Landau levels with both Rashba and Dresselhaus coupling

An electron in the continuum plane has H = ½π² + 0.4(σ_xπ_y − σ_yπ_x) + 0.8(σ_xπ_x − σ_yπ_y) − 0.1σ_z, with π = p + ½(−y, x) for a field B = 1, Pauli matrices σ and ħ = m = e = 1. With n the Landau index, the parity (−1)ⁿσ_z is conserved. Enclose E, the lowest Landau level of parity +1.

Bounds, including intermediate ones, are rounded outwards (lower ones down, upper ones up). Relative gaps and percentages come from the printed numbers.

The state (n, σ_z) has energy (n + ½) − 0.1σ_z. The Rashba term joins (n, ↑) to (n + 1, ↓), with the squared element 2·1·0.4²(n + 1) = 0.32(n + 1). The Dresselhaus term joins (n, ↓) to (n + 1, ↑), with 1.28(n + 1). The sector is a chain with energies aᵢ and bonds bᵢ from i to i + 1:
i | n, spin | aᵢ | bᵢ²
0 | 0, ↑ | 0.4 | 0.32
1 | 1, ↓ | 1.6 | 2.56
2 | 2, ↑ | 2.4 | 0.96
3 | 3, ↓ | 3.6 | 5.12
4 | 4, ↑ | 4.4 | 1.6
5 | 5, ↓ | 5.6 | 7.68
6 | 6, ↑ | 6.4 | 2.24
7 | 7, ↓ | 7.6 | 10.24
8 | 8, ↑ | 8.4 | 2.88
9 | 9, ↓ | 9.6 | 12.8

Completing the square on the lowering operator leaves 0.5 − 0.1 − 0.32 = 0.08 for ↑ and 0.5 + 0.1 − 1.28 = −0.68 for ↓, so H ≥ −0.68.

Cutting the chain gives upper bounds. For lower bounds, Cauchy–Schwarz trades each bond b of the tail for shifts −w and −b²/w of its two sites. If the tail then stays above ε, there are at most as many levels below ε as negative pivots dᵢ = aᵢ − ε − bᵢ²/dᵢ₊₁.

Keep 4 sites, with w alternating between 1.3 and 0.36 from b₃ on. Site 4 becomes 4.4 − 0.36 − 5.12/1.3 ≥ 0.101, and site 5 becomes 5.6 − 1.3 − 1.6/0.36 ≥ −0.145. Every two sites these rise by 0.031 and 0.22. At ε = −0.157:
  d₃ = 3.757 − 1.3 ≈ 2.457
  d₂ = 2.557 − 0.96/2.457 ≈ 2.16628
  d₁ = 1.757 − 2.56/2.16628 ≈ 0.57525
  d₀ = 0.557 − 0.32/0.57525 ≈ 0.00072
With no negative pivots, E ≥ −0.157. The plain cut at ε = −0.130 has
  d₃ = 3.73
  d₂ = 2.53 − 0.96/3.73 ≈ 2.27263
  d₁ = 1.73 − 2.56/2.27263 ≈ 0.60355
  d₀ = 0.53 − 0.32/0.60355 ≈ −0.00020
With one negative pivot, E ≤ −0.130.

Keep 8 sites, with w alternating between 1.3 and 0.36 from b₇ on. Site 8 becomes 8.4 − 0.36 − 10.24/1.3 ≥ 0.1630769, and site 9 becomes 9.6 − 1.3 − 2.88/0.36 ≥ 0.3000000. Every two sites these rise by 0.031 and 0.22. At ε = −0.1541767:
  d₇ = 7.7541767 − 1.3 ≈ 6.454177
  d₆ = 6.5541767 − 2.24/6.454177 ≈ 6.2071146
  d₅ = 5.7541767 − 7.68/6.2071146 ≈ 4.5168868
  d₄ = 4.5541767 − 1.6/4.5168868 ≈ 4.19995042
  d₃ = 3.7541767 − 5.12/4.19995042 ≈ 2.53511469
  d₂ = 2.5541767 − 0.96/2.53511469 ≈ 2.175495608
  d₁ = 1.7541767 − 2.56/2.175495608 ≈ 0.577433345
  d₀ = 0.5541767 − 0.32/0.577433345 ≈ 0.00000018
With no negative pivots, E ≥ −0.1541767. The plain cut at ε = −0.1541687 has
  d₇ = 7.7541687
  d₆ = 6.5541687 − 2.24/7.754 ≈ 6.2653
  d₅ = 5.7541687 − 7.68/6.2653 ≈ 4.5284
  d₄ = 4.5541687 − 1.6/4.5284 ≈ 4.20084
  d₃ = 3.7541687 − 5.12/4.20084 ≈ 2.535365
  d₂ = 2.5541687 − 0.96/2.535365 ≈ 2.17552499
  d₁ = 1.7541687 − 2.56/2.17552499 ≈ 0.57744124
  d₀ = 0.5541687 − 0.32/0.57744124 ≈ −0.00000024
With one negative pivot, E ≤ −0.1541687.

In exact arithmetic, with gaps relative to the cyclotron energy 1:
sites | first w | lower | upper | relative gap | seconds
1 | 0.61 | −0.23 | 0.41 | 0.64 | 0.03
2 | 1.3 | −0.22 | 0.18 | 0.40 | 0.03
3 | 0.4 | −0.159 | −0.086 | 0.073 | 0.03
4 | 1.3 | −0.157 | −0.130 | 0.027 | 0.03
5 | 0.36 | −0.1543 | −0.1514 | 0.0029 | 0.03
6 | 1.3 | −0.15423 | −0.15352 | 7.1e-4 | 0.04
8 | 1.3 | −0.1541767 | −0.1541687 | 8.0e-6 | 0.04
10 | 1.3 | −0.154176242 | −0.154176192 | 5.0e-8 | 0.04

The eigenstate's weights on sites 0 to 7 are about 0.38744, 0.37184, 0.20113, 0.03004, 0.00872, 6.8e-4, 1.4e-4 and 7.2e-6 (uncertified). They give ⟨σ_z⟩ ≈ 0.195. Second-order perturbation theory from site 0 gives 0.4 − 0.32/1.2 ≈ 0.133, which is above the best upper bound by 29% of 1.

The first three levels of each parity:
parity | level | lower | upper
+1 | 1 | −0.15418 | −0.15417
+1 | 2 | 0.63263 | 0.63264
+1 | 3 | 1.48869 | 1.48870
−1 | 1 | −0.33094 | −0.33093
−1 | 2 | 0.73166 | 0.73167
−1 | 3 | 1.97931 | 1.97932
The ground level has parity −1, and the first gap lies between 0.17675 and 0.17677, against 0.2 without spin–orbit coupling.